What an optimal T2′ certificate looks like

Example 1: ZnF₂ (singlet), in 6-31G*

ZnF₂, linear at the metal. Its nuclei are fixed at these points, in Å:
Zn 0 0 0
F2 0 0 1.76
F3 0 0 −1.76
We keep 26 electrons in 51 localized RHF/6-31G* orbitals, and freeze 22 core electrons. Filled in Hartree–Fock: 1 = dxy(Zn), 2 = dx²−y²(Zn), 3 = dyz(Zn), 4 = dxz(Zn), 5 = dz²(Zn), 6 = σ(Zn–F2), 7 = σ(Zn–F3), 8 = sp(F2), 9 = px(F2), 10 = py(F2), 11 = sp(F3), 12 = px(F3), 13 = py(F3). Empty: 14 = px(Zn), 15 = py(Zn), 16 = s(Zn), 17 = pz(Zn). Outer (empty, and beyond the valence shells): 18–33 = s, px, py, pz, dxy, dyz, dz², dxz, dx²−y², f−3, f−2, f−1, f+0, f+1, f+2, f+3 on Zn; 34–42 = s, px, py, pz, dxy, dyz, dz², dxz, dx²−y² on F2; 43–51 = s, px, py, pz, dxy, dyz, dz², dxz, dx²−y² on F3.

H is the Hamiltonian in these orbitals, defined by its integrals rounded to doubles, and E₀ is its lowest singlet energy, in this finite basis and not the continuum. Energies are in millihartree, measured from the Hartree–Fock energy, rounded to −1976.42158 hartree. Hartree–Fock means the solution that our iterations reach, which need not be the lowest. Bounds are proved, rounding errors included, and other numbers are only computed. The bounds are rounded outwards, and the windows between them come from the printed numbers. A solve can stop short of its optimum, usually by under 0.1 millihartree, so two solves of the same program can differ slightly.

A lower bound L comes from a semidefinite program that writes H − L as a sum of squares, plus terms that vanish at this electron number and spin. The P, Q and G conditions supply the squares O†O in which O is a sum of terms a_p a_q (P), of terms a†_p a†_q (Q), or of terms a†_p a_q and a constant (G). The T2′ condition supplies (C + u)†(C + u) + (C + v)(C + v)†, whose three-body parts cancel. Here C is a sum of cubic terms a†_p a_q a_r, and u and v are sums of single annihilators. We use the doublet part of T2′, in which C has spin ½ and is a sum of terms E_pq a_r, where E_pq = a†_p↑ a_q↑ + a†_p↓ a_q↓. The dual program minimizes the energy over one- and two-electron density matrices that give the vanishing terms a zero mean and no allowed square a negative one. No real state need have these relaxed density matrices. A square's mean is a quadratic form in its coefficients, so each condition says that this form's matrix has no negative eigenvalue. To write it, we normal-order the terms with respect to Hartree–Fock, and count distinct products of spin-orbital operators as orthonormal.

An upper bound comes from a trial state, for which we try two or more choices of orbitals and starting point, suggested by a rough solve with T2′, and keep the most promising. Apart from the bound, we compute the state's second-order perturbation correction, from a random sample of its terms if there are too many to sum. After the rough solve, each solve starts near the trial state's density matrices or from an earlier solution, so a relaxed value that hardly affects the lower bound can stay too close to the trial state's.

A selected-CI trial state of about 1 million determinants in localized orbitals gives E₀ ≤ −582.5, and second-order perturbation theory would lower its energy by 16.1. P, Q and G give E₀ ≥ −721.3, so the window between the bounds is 138.8 wide. Adding T2′ gives E₀ ≥ −602.4, a window of 19.9.

Where the energy is. The pair energy of two occupied orbitals is the mean of the terms of H that move an electron from each into the empty orbitals.
pair (a selection) | in the trial state | relaxed, with P, Q and G | relaxed, with T2′ too
1,2: dxy(Zn), dx²−y²(Zn) | −17.8 | −21.7 | −18.5
6,6: σ(Zn–F2), σ(Zn–F2) | −15.9 | −25.1 | −16.8
6,9: σ(Zn–F2), px(F2) | −21.6 | −26.6 | −22.8
8,10: sp(F2), py(F2) | −20.5 | −25.1 | −21.8
9,10: px(F2), py(F2) | −27.7 | −30.4 | −28.9
11,11: sp(F3), sp(F3) | −13.5 | −21.9 | −14.2

Where the slack is. The certificate isn't unique, since a conserved quantity such as N̂ times an annihilator can be moved between C and u and v. We move all of those out of C, which makes its coefficients traceless. A block's weight is the sum of its squared coefficients, its rank counts its orthogonal squares that weigh over 1 millihartree, and its slack is the mean of its squares in the trial state. The slacks add up to the window, apart from rounding. A spin multiplet of squares counts once in the rank, and in full in the weight. With T2′, the ranks can depend on how many squares our solver starts with, and need not be what the optimum requires. With P, Q and G alone:
block | rank | weight | slack
singlet P | 676 | 45000 | 19.03
triplet P | 557 | 150000 | 21.91
singlet Q | 52 | 5800 | 8.47
triplet Q | 19 | 1400 | 0.60
singlet G | 453 | 110000 | 68.47
triplet G | 307 | 56000 | 20.15
With T2′:
block | rank | weight | slack
singlet P | 223 | 17000 | 0.27
triplet P | 182 | 19000 | 0.08
singlet Q | 2 | 210 | 0.04
triplet Q | 0 | under 1 | 0.00
singlet G | 60 | 6500 | 2.27
triplet G | 70 | 4700 | 0.03
T2′ | 63 | 150000 | 17.09

Dressed annihilators. The Hartree–Fock state is annihilated by a_s if s is empty and by a†_s if s is filled. So call a_s the leading term of s, in u if s is empty and in v if it is filled. Let Z be the Gram matrix of the T2′ squares' coefficients, shared equally between the two spins, and let W be its block on the leading terms. Column s of Z W⁻¹ defines a square τ_s with the coefficient 1 on the leading term of s and 0 on the other leading terms. Here W is nearly singular, so in forming the τ_s we don't count the leading term of 16. With no repulsion, W could be f − μ on the empty orbitals and μ − f on the filled ones, for the Fock matrix f and a Fermi level μ. The table compares them, for the valence orbitals and one outer orbital of each type. It then gives, in thousandths, the trial state's mean of the leading term's square alone (n_s or 1 − n_s, for one spin), its mean of τ_s, and the mean of τ_s at the relaxed density matrices of P, Q and G, where a negative value is a violation. We start the solver with each W_ss near |f_ss − μ|. We stop it once the bound has settled, so a W_ss that hardly affects the bound can still be well off its optimal value.
orbital (a selection) | f_ss | W_ss | leading term alone | τ_s | τ_s, relaxed
1 dxy(Zn) | −838 | 362 | 5.6 | 0.36 | −2.5
2 dx²−y²(Zn) | −838 | 362 | 5.6 | 0.36 | −2.5
3 dyz(Zn) | −830 | 356 | 5.5 | 0.40 | −2.2
4 dxz(Zn) | −830 | 356 | 5.5 | 0.40 | −2.2
5 dz²(Zn) | −800 | 360 | 8.2 | 0.79 | −3.8
6 σ(Zn–F2) | −1081 | 717 | 12.4 | 0.81 | −7.3
7 σ(Zn–F3) | −1081 | 717 | 12.4 | 0.80 | −7.3
8 sp(F2) | −980 | 624 | 9.8 | 0.77 | −5.2
9 px(F2) | −566 | 231 | 12.8 | 0.67 | −1.0
10 py(F2) | −566 | 231 | 12.8 | 0.68 | −1.0
11 sp(F3) | −980 | 623 | 9.8 | 0.77 | −5.2
12 px(F3) | −566 | 231 | 12.8 | 0.68 | −1.0
13 py(F3) | −566 | 231 | 12.8 | 0.68 | −1.0
14 px(Zn) | 123 | 62 | 5.9 | 0.77 | −4.9
15 py(Zn) | 123 | 62 | 5.9 | 0.77 | −4.9
16 s(Zn) | 125 | 26 | 16.7 | – | –
17 pz(Zn) | 369 | 244 | 4.1 | 0.32 | −1.5
18 outer s(Zn) | 312 | 278 | 1.3 | 0.36 | −1.2
19 outer px(Zn) | 296 | 233 | 0.4 | 0.21 | −0.6
22 outer dxy(Zn) | 2407 | 2114 | 4.4 | 0.10 | −0.8
27 outer f−3(Zn) | 2570 | 2326 | 0.7 | 0.06 | −0.2
34 outer s(F2) | 2191 | 1912 | 3.0 | 0.09 | −0.7
35 outer px(F2) | 1613 | 1335 | 6.7 | 0.16 | −1.1
38 outer dxy(F2) | 2197 | 1950 | 1.9 | 0.07 | −0.7

Off the diagonal:
orbitals (a selection) | f_st | W_st
6,8 (occupied) | −438 | 380
5,6 (occupied) | −79 | 66
3,10 (occupied) | −34 | 33
5,11 (occupied) | 15 | −9
24,40 (empty) | −434 | −406
21,30 (empty) | −431 | −403
29,48 (empty) | −343 | −324
24,43 (empty) | −338 | −319

Double excitations. If the state has the amplitude t on the excitation i↑ j↓ → a↑ b↓, then to first order τ_a needs the term −t E_bj a_i and τ_i the term t E_jb a_a, in order to vanish on it. First-order perturbation theory with the diagonal of f gives t = −(ai|bj)/Δ, where Δ = f_aa + f_bb − f_ii − f_jj. The trial state's counterpart is ⟨a†_a↑ a†_b↓ a_j↓ a_i↑⟩.
i,j → a,b (a selection) | (ai|bj) | Δ | first-order t | trial state | coefficient in τ_a | in τ_i
1,1 → 22,22: dxy(Zn), dxy(Zn) → outer dxy(Zn), outer dxy(Zn) | 194 | 6490 | −0.030 | −0.028 | 0.029 | −0.028
1,2 → 22,26: dxy(Zn), dx²−y²(Zn) → outer dxy(Zn), outer dx²−y²(Zn) | 171 | 6490 | −0.026 | −0.024 | 0.025 | −0.024
1,3 → 22,23: dxy(Zn), dyz(Zn) → outer dxy(Zn), outer dyz(Zn) | 157 | 6602 | −0.024 | −0.021 | 0.022 | −0.021
3,4 → 23,25: dyz(Zn), dxz(Zn) → outer dyz(Zn), outer dxz(Zn) | 156 | 6714 | −0.023 | −0.021 | 0.022 | −0.021
3,5 → 23,24: dyz(Zn), dz²(Zn) → outer dyz(Zn), outer dz²(Zn) | 161 | 7214 | −0.022 | −0.021 | 0.022 | −0.020
4,4 → 25,25: dxz(Zn), dxz(Zn) → outer dxz(Zn), outer dxz(Zn) | 192 | 6714 | −0.029 | −0.027 | 0.029 | −0.027
5,2 → 24,26: dz²(Zn), dx²−y²(Zn) → outer dz²(Zn), outer dx²−y²(Zn) | 149 | 7102 | −0.021 | −0.019 | 0.019 | −0.021
5,5 → 16,16: dz²(Zn), dz²(Zn) → s(Zn), s(Zn) | 29 | 1850 | −0.016 | −0.019 | – | −0.024
5,5 → 24,24: dz²(Zn), dz²(Zn) → outer dz²(Zn), outer dz²(Zn) | 184 | 7714 | −0.024 | −0.024 | 0.025 | −0.024
7,7 → 16,16: σ(Zn–F3), σ(Zn–F3) → s(Zn), s(Zn) | 58 | 2412 | −0.024 | −0.031 | – | −0.036
7,7 → 16,17: σ(Zn–F3), σ(Zn–F3) → s(Zn), pz(Zn) | −42 | 2656 | 0.016 | 0.017 | – | 0.019
7,7 → 16,46: σ(Zn–F3), σ(Zn–F3) → s(Zn), outer pz(F3) | 55 | 4186 | −0.013 | −0.016 | – | −0.016
8,8 → 34,37: sp(F2), sp(F2) → outer s(F2), outer pz(F2) | 88 | 6050 | −0.015 | −0.018 | 0.018 | −0.015
8,9 → 34,35: sp(F2), px(F2) → outer s(F2), outer px(F2) | 95 | 5350 | −0.018 | −0.018 | 0.018 | −0.013
9,6 → 35,37: px(F2), σ(Zn–F2) → outer px(F2), outer pz(F2) | −81 | 5159 | 0.016 | 0.016 | −0.018 | 0.010
9,8 → 35,37: px(F2), sp(F2) → outer px(F2), outer pz(F2) | 93 | 5058 | −0.018 | −0.020 | 0.022 | −0.015
11,11 → 46,46: sp(F3), sp(F3) → outer pz(F3), outer pz(F3) | 111 | 5758 | −0.019 | −0.025 | 0.027 | −0.021
12,12 → 14,44: px(F3), px(F3) → px(Zn), outer px(F3) | 50 | 2868 | −0.017 | −0.018 | 0.016 | −0.015
12,12 → 44,44: px(F3), px(F3) → outer px(F3), outer px(F3) | 173 | 4358 | −0.040 | −0.041 | 0.044 | −0.029
12,12 → 50,50: px(F3), px(F3) → outer dxz(F3), outer dxz(F3) | 91 | 5668 | −0.016 | −0.017 | 0.018 | −0.017
12,12 → 51,51: px(F3), px(F3) → outer dx²−y²(F3), outer dx²−y²(F3) | 91 | 5526 | −0.016 | −0.017 | 0.019 | −0.015
12,13 → 44,45: px(F3), py(F3) → outer px(F3), outer py(F3) | 134 | 4358 | −0.031 | −0.029 | 0.032 | −0.022

Other terms. These are the largest coefficients of E_pq a_r in some of the τ_s. Before each we give the integral (sr|pq), to which its product with a†_s contributes.

τ_3, led by dyz(Zn):
p,q,r | (sr|pq) | coefficient
3,3,3: dyz(Zn), dyz(Zn), dyz(Zn) | 1150 | −0.14
23,23,3: outer dyz(Zn), outer dyz(Zn), dyz(Zn) | 887 | −0.11
1,1,3: dxy(Zn), dxy(Zn), dyz(Zn) | 1060 | −0.10
2,2,3: dx²−y²(Zn), dx²−y²(Zn), dyz(Zn) | 1060 | −0.10
4,4,3: dxz(Zn), dxz(Zn), dyz(Zn) | 1061 | −0.09
22,22,3: outer dxy(Zn), outer dxy(Zn), dyz(Zn) | 830 | −0.08
26,26,3: outer dx²−y²(Zn), outer dx²−y²(Zn), dyz(Zn) | 830 | −0.08
5,5,3: dz²(Zn), dz²(Zn), dyz(Zn) | 1064 | −0.08

τ_5, led by dz²(Zn):
p,q,r | (sr|pq) | coefficient
5,5,5: dz²(Zn), dz²(Zn), dz²(Zn) | 1099 | −0.16
3,3,5: dyz(Zn), dyz(Zn), dz²(Zn) | 1064 | −0.15
4,4,5: dxz(Zn), dxz(Zn), dz²(Zn) | 1064 | −0.15
24,24,5: outer dz²(Zn), outer dz²(Zn), dz²(Zn) | 888 | −0.14
23,23,5: outer dyz(Zn), outer dyz(Zn), dz²(Zn) | 832 | −0.12
25,25,5: outer dxz(Zn), outer dxz(Zn), dz²(Zn) | 832 | −0.12
1,1,5: dxy(Zn), dxy(Zn), dz²(Zn) | 1025 | −0.12
2,2,5: dx²−y²(Zn), dx²−y²(Zn), dz²(Zn) | 1025 | −0.12

τ_14, led by px(Zn):
p,q,r | (sr|pq) | coefficient
9,9,9: px(F2), px(F2), px(F2) | −108 | −0.11
12,12,12: px(F3), px(F3), px(F3) | −108 | −0.10
11,11,12: sp(F3), sp(F3), px(F3) | −107 | −0.10
8,8,9: sp(F2), sp(F2), px(F2) | −107 | −0.10
19,14,14: outer px(Zn), px(Zn), px(Zn) | −53 | −0.09
10,10,9: py(F2), py(F2), px(F2) | −94 | −0.08
13,13,12: py(F3), py(F3), px(F3) | −94 | −0.08
38,38,9: outer dxy(F2), outer dxy(F2), px(F2) | −71 | −0.08

τ_35, led by outer px(F2):
p,q,r | (sr|pq) | coefficient
35,9,9: outer px(F2), px(F2), px(F2) | 173 | 0.04
9,9,9: px(F2), px(F2), px(F2) | −218 | −0.04
8,8,9: sp(F2), sp(F2), px(F2) | −209 | −0.04
6,6,9: σ(Zn–F2), σ(Zn–F2), px(F2) | −187 | −0.03
10,10,9: py(F2), py(F2), px(F2) | −196 | −0.03
36,10,9: outer py(F2), py(F2), px(F2) | 134 | 0.03
37,8,9: outer pz(F2), sp(F2), px(F2) | 93 | 0.02
39,39,9: outer dyz(F2), outer dyz(F2), px(F2) | −96 | −0.02

How the squares rebuild H. The term a†_s↑ a†_p↓ a_q↓ a_r↑ has the coefficient (sr|pq) in H. The T2′ squares supply it through products of a cubic term with a single operator from u or v, which can carry any of the four indices, and through products of two cubic terms. Up to rounding, the parts in each row add up to the integral.
integral (a selection) | value | single s | single r | single p | single q | two cubic terms | P | Q and G
(2,26|2,26) | 194 | 10 | 63 | 10 | 63 | 13 | 3 | 32
(4,25|4,25) | 192 | 10 | 64 | 10 | 64 | 13 | 2 | 30
(7,12|7,12) | 101 | 35 | 8 | 35 | 8 | 1 | 0 | 13
(7,13|43,45) | 76 | 30 | 10 | 6 | 16 | 14 | 0 | 0
(8,9|8,9) | 106 | 35 | 8 | 35 | 8 | −3 | 0 | 23
(8,9|34,35) | 81 | 33 | 10 | 6 | 20 | 11 | 0 | 0
(8,9|42,9) | 73 | 1 | 4 | 56 | 4 | 2 | 0 | 5
(9,42|34,35) | 70 | 6 | 55 | 1 | −3 | 5 | 1 | 5
(11,12|11,50) | −72 | −12 | −1 | −10 | −47 | −1 | 0 | −2
(34,36|34,36) | 86 | −3 | 19 | −3 | 19 | 19 | 34 | 1
(34,37|34,37) | 84 | −7 | 21 | −7 | 21 | 18 | 37 | 1

Example 2: Zn(NH₂)Cl with its Zn–N bond stretched to 2.50 Å (singlet), in 6-31G

The definitions and methods carry over from above, with every symbol now referring to this example.

Zn(NH₂)Cl, linear at the metal, with its Zn–N bond stretched from 1.83 to 2.50 Å. Its nuclei are fixed at these points, in Å:
Zn 0 0 0.221
N 0 0 2.721
H3 0 0.836 3.306
H4 0 −0.836 3.306
Cl 0 0 −1.899
We keep 26 electrons in 38 localized RHF/6-31G orbitals, and freeze 30 core electrons. Filled in Hartree–Fock: 1 = dxy(Zn), 2 = dx²−y²(Zn), 3 = dyz(Zn), 4 = dxz(Zn), 5 = dz²(Zn), 6 = σ(Zn–N), 7 = σ(Zn–Cl), 8 = px(N), 9 = σ(N–H3), 10 = σ(N–H4), 11 = sp(Cl), 12 = py(Cl), 13 = px(Cl). Empty: 14 = py(Zn), 15 = px(Zn), 16 = σ*(Zn–N), 17 = σ*(Zn–Cl), 18 = σ*(N–H3), 19 = σ*(N–H4). Outer (empty, and beyond the valence shells): 20–28 = s, px, py, pz, dxy, dyz, dz², dxz, dx²−y² on Zn; 29–32 = s, px, py, pz on N; 33 = s on H3; 34 = s on H4; 35–38 = s, px, py, pz on Cl.

Energies are in millihartree, measured from the Hartree–Fock energy, rounded to −2292.53394 hartree.

A selected-CI trial state of about 500,000 determinants in localized orbitals gives E₀ ≤ −363.6, and second-order perturbation theory would lower its energy by 6.7. P, Q and G give E₀ ≥ −452.1, so the window between the bounds is 88.5 wide. Adding T2′ gives E₀ ≥ −373.9, a window of 10.3.

Where the energy is.
pair (a selection) | in the trial state | relaxed, with P, Q and G | relaxed, with T2′ too
1,2: dxy(Zn), dx²−y²(Zn) | −15.3 | −18.2 | −15.6
3,5: dyz(Zn), dz²(Zn) | −14.7 | −17.3 | −15.1
4,5: dxz(Zn), dz²(Zn) | −14.8 | −17.5 | −15.2
6,6: σ(Zn–N), σ(Zn–N) | −18.7 | −24.6 | −19.2
6,8: σ(Zn–N), px(N) | −17.0 | −20.0 | −17.8
8,8: px(N), px(N) | −11.0 | −13.3 | −11.4
8,9: px(N), σ(N–H3) | −12.5 | −14.6 | −13.1
10,10: σ(N–H4), σ(N–H4) | −18.8 | −24.3 | −19.3

Where the slack is. With P, Q and G alone:
block | rank | weight | slack
singlet P | 283 | 14000 | 8.17
triplet P | 224 | 43000 | 10.83
singlet Q | 55 | 4200 | 6.10
triplet Q | 17 | 2300 | 1.74
singlet G | 304 | 48000 | 48.04
triplet G | 196 | 20000 | 13.52
With T2′:
block | rank | weight | slack
singlet P | 107 | 7000 | 0.20
triplet P | 73 | 5300 | 0.03
singlet Q | 16 | 1200 | 0.17
triplet Q | 0 | under 1 | 0.00
singlet G | 57 | 4100 | 1.34
triplet G | 33 | 1800 | 0.01
T2′ | 42 | 60000 | 8.42

Dressed annihilators. Here W is nearly singular, so in forming the τ_s we don't count the leading terms of 8 and 16.
orbital (a selection) | f_ss | W_ss | leading term alone | τ_s | τ_s, relaxed
1 dxy(Zn) | −868 | 316 | 4.7 | 0.23 | −1.6
2 dx²−y²(Zn) | −868 | 315 | 4.7 | 0.23 | −1.5
3 dyz(Zn) | −864 | 318 | 4.7 | 0.25 | −1.8
4 dxz(Zn) | −864 | 313 | 4.7 | 0.24 | −1.6
5 dz²(Zn) | −852 | 335 | 6.0 | 0.43 | −3.6
6 σ(Zn–N) | −619 | 314 | 31.1 | 1.27 | −19.5
7 σ(Zn–Cl) | −796 | 493 | 9.7 | 0.65 | −6.7
8 px(N) | −328 | 18 | 20.7 | – | –
9 σ(N–H3) | −696 | 398 | 16.4 | 0.63 | −8.5
10 σ(N–H4) | −696 | 398 | 16.4 | 0.62 | −8.5
11 sp(Cl) | −792 | 506 | 6.1 | 0.54 | −5.6
12 py(Cl) | −466 | 188 | 7.7 | 0.50 | −1.9
13 px(Cl) | −466 | 186 | 7.4 | 0.49 | −1.4
14 py(Zn) | 84 | 64 | 4.0 | 0.65 | −4.0
15 px(Zn) | 95 | 80 | 12.7 | 1.95 | −9.1
16 σ*(Zn–N) | 118 | 61 | 35.0 | – | –
17 σ*(Zn–Cl) | 271 | 213 | 7.4 | 0.48 | −4.8
18 σ*(N–H3) | 662 | 504 | 11.8 | 0.28 | −4.5
19 σ*(N–H4) | 662 | 504 | 11.8 | 0.28 | −4.5
20 outer s(Zn) | 211 | 202 | 0.8 | 0.29 | −1.0
21 outer px(Zn) | 269 | 235 | 0.7 | 0.31 | −0.7
24 outer dxy(Zn) | 2375 | 2139 | 4.4 | 0.08 | −0.7
29 outer s(N) | 1421 | 1226 | 1.8 | 0.09 | −0.4
30 outer px(N) | 1033 | 840 | 9.2 | 0.20 | −2.0
33 outer s(H3) | 924 | 776 | 1.2 | 0.09 | −0.1
35 outer s(Cl) | 815 | 736 | 2.6 | 0.11 | −0.8
36 outer px(Cl) | 677 | 613 | 4.8 | 0.16 | −1.1

Off the diagonal:
orbitals (a selection) | f_st | W_st
7,11 (occupied) | −281 | 244
6,9 (occupied) | −203 | 167
9,10 (occupied) | −126 | 114
5,7 (occupied) | −59 | 46
19,34 (empty) | 399 | 328
26,32 (empty) | 160 | 144
18,31 (empty) | −147 | −104
26,35 (empty) | −130 | −122

Double excitations.
i,j → a,b (a selection) | (ai|bj) | Δ | first-order t | trial state | coefficient in τ_a | in τ_i
1,1 → 24,24: dxy(Zn), dxy(Zn) → outer dxy(Zn), outer dxy(Zn) | 194 | 6486 | −0.030 | −0.029 | 0.030 | −0.031
1,2 → 24,28: dxy(Zn), dx²−y²(Zn) → outer dxy(Zn), outer dx²−y²(Zn) | 171 | 6486 | −0.026 | −0.024 | 0.025 | −0.026
3,3 → 25,25: dyz(Zn), dyz(Zn) → outer dyz(Zn), outer dyz(Zn) | 194 | 6520 | −0.030 | −0.029 | 0.029 | −0.029
5,4 → 26,27: dz²(Zn), dxz(Zn) → outer dz²(Zn), outer dxz(Zn) | 164 | 6593 | −0.025 | −0.023 | 0.023 | −0.023
5,5 → 26,26: dz²(Zn), dz²(Zn) → outer dz²(Zn), outer dz²(Zn) | 190 | 6668 | −0.028 | −0.027 | 0.028 | −0.027
6,6 → 16,16: σ(Zn–N), σ(Zn–N) → σ*(Zn–N), σ*(Zn–N) | 104 | 1474 | −0.071 | −0.112 | – | −0.119
6,8 → 16,30: σ(Zn–N), px(N) → σ*(Zn–N), outer px(N) | 70 | 2098 | −0.033 | −0.031 | – | −0.031
6,9 → 16,16: σ(Zn–N), σ(N–H3) → σ*(Zn–N), σ*(Zn–N) | −17 | 1551 | 0.011 | 0.033 | – | 0.034
6,10 → 16,19: σ(Zn–N), σ(N–H4) → σ*(Zn–N), σ*(N–H4) | −52 | 2095 | 0.025 | 0.022 | – | 0.023
7,7 → 17,17: σ(Zn–Cl), σ(Zn–Cl) → σ*(Zn–Cl), σ*(Zn–Cl) | 60 | 2134 | −0.028 | −0.038 | 0.027 | −0.037
8,6 → 15,16: px(N), σ(Zn–N) → px(Zn), σ*(Zn–N) | 34 | 1160 | −0.029 | −0.041 | 0.046 | –
8,8 → 15,15: px(N), px(N) → px(Zn), px(Zn) | 19 | 846 | −0.022 | −0.027 | 0.029 | –
8,8 → 15,30: px(N), px(N) → px(Zn), outer px(N) | 37 | 1784 | −0.021 | −0.024 | 0.019 | –
8,8 → 30,30: px(N), px(N) → outer px(N), outer px(N) | 128 | 2722 | −0.047 | −0.051 | 0.054 | –
9,9 → 18,18: σ(N–H3), σ(N–H3) → σ*(N–H3), σ*(N–H3) | 171 | 2716 | −0.063 | −0.081 | 0.073 | −0.067
10,8 → 19,30: σ(N–H4), px(N) → σ*(N–H4), outer px(N) | −81 | 2719 | 0.030 | 0.028 | −0.029 | 0.025
12,12 → 37,37: py(Cl), py(Cl) → outer py(Cl), outer py(Cl) | 68 | 2286 | −0.030 | −0.034 | 0.036 | −0.026
13,12 → 36,37: px(Cl), py(Cl) → outer px(Cl), outer py(Cl) | 50 | 2286 | −0.022 | −0.023 | 0.025 | −0.018
13,13 → 36,36: px(Cl), px(Cl) → outer px(Cl), outer px(Cl) | 68 | 2286 | −0.030 | −0.035 | 0.036 | −0.025

Other terms.

τ_7, led by σ(Zn–Cl):
p,q,r | (sr|pq) | coefficient
7,7,7: σ(Zn–Cl), σ(Zn–Cl), σ(Zn–Cl) | 588 | −0.12
12,12,7: py(Cl), py(Cl), σ(Zn–Cl) | 455 | −0.11
13,13,7: px(Cl), px(Cl), σ(Zn–Cl) | 455 | −0.11
11,11,11: sp(Cl), sp(Cl), sp(Cl) | 9 | 0.10
38,38,7: outer pz(Cl), outer pz(Cl), σ(Zn–Cl) | 342 | −0.10
37,37,7: outer py(Cl), outer py(Cl), σ(Zn–Cl) | 360 | −0.10
36,36,7: outer px(Cl), outer px(Cl), σ(Zn–Cl) | 360 | −0.10
11,11,16: sp(Cl), sp(Cl), σ*(Zn–N) | −45 | 0.10

τ_13, led by px(Cl):
p,q,r | (sr|pq) | coefficient
36,36,13: outer px(Cl), outer px(Cl), px(Cl) | 400 | −0.16
13,13,13: px(Cl), px(Cl), px(Cl) | 507 | −0.16
37,37,13: outer py(Cl), outer py(Cl), px(Cl) | 365 | −0.13
12,12,13: py(Cl), py(Cl), px(Cl) | 451 | −0.13
11,11,13: sp(Cl), sp(Cl), px(Cl) | 491 | −0.12
35,35,13: outer s(Cl), outer s(Cl), px(Cl) | 361 | −0.12
38,38,13: outer pz(Cl), outer pz(Cl), px(Cl) | 357 | −0.11
11,11,15: sp(Cl), sp(Cl), px(Zn) | −68 | 0.09

τ_30, led by outer px(N):
p,q,r | (sr|pq) | coefficient
30,8,8: outer px(N), px(N), px(N) | 128 | 0.05
8,8,8: px(N), px(N), px(N) | −148 | −0.04
30,30,8: outer px(N), outer px(N), px(N) | −142 | −0.04
8,8,15: px(N), px(N), px(Zn) | 70 | 0.03
16,6,8: σ*(Zn–N), σ(Zn–N), px(N) | 70 | 0.03
30,30,15: outer px(N), outer px(N), px(Zn) | 67 | 0.03
19,10,8: σ*(N–H4), σ(N–H4), px(N) | −81 | −0.03
18,9,8: σ*(N–H3), σ(N–H3), px(N) | −81 | −0.03

How the squares rebuild H.
integral (a selection) | value | single s | single r | single p | single q | two cubic terms | P | Q and G
(1,24|1,24) | 194 | 10 | 65 | 10 | 65 | 6 | 1 | 38
(3,25|3,25) | 194 | 9 | 64 | 9 | 64 | 6 | 1 | 39
(6,8|6,8) | 76 | 9 | 1 | 9 | 1 | 1 | 0 | 54
(6,8|29,30) | 59 | 22 | 3 | 12 | 13 | 7 | 1 | 1
(6,16|32,16) | 63 | 16 | 1 | 17 | 3 | 9 | 2 | 15
(10,34|19,34) | −73 | −13 | −22 | 2 | −25 | 1 | −15 | −1
(11,12|11,14) | −23 | −9 | 0 | −8 | −3 | −1 | 0 | −3
(11,13|11,13) | 81 | 12 | 4 | 12 | 4 | −2 | 0 | 52
(11,13|35,36) | 48 | 21 | 7 | 5 | 11 | 4 | 0 | 0
(18,33|18,33) | 87 | −4 | −5 | −4 | −5 | −10 | 114 | 1
(29,30|29,30) | 64 | 12 | 3 | 12 | 3 | 10 | 25 | 0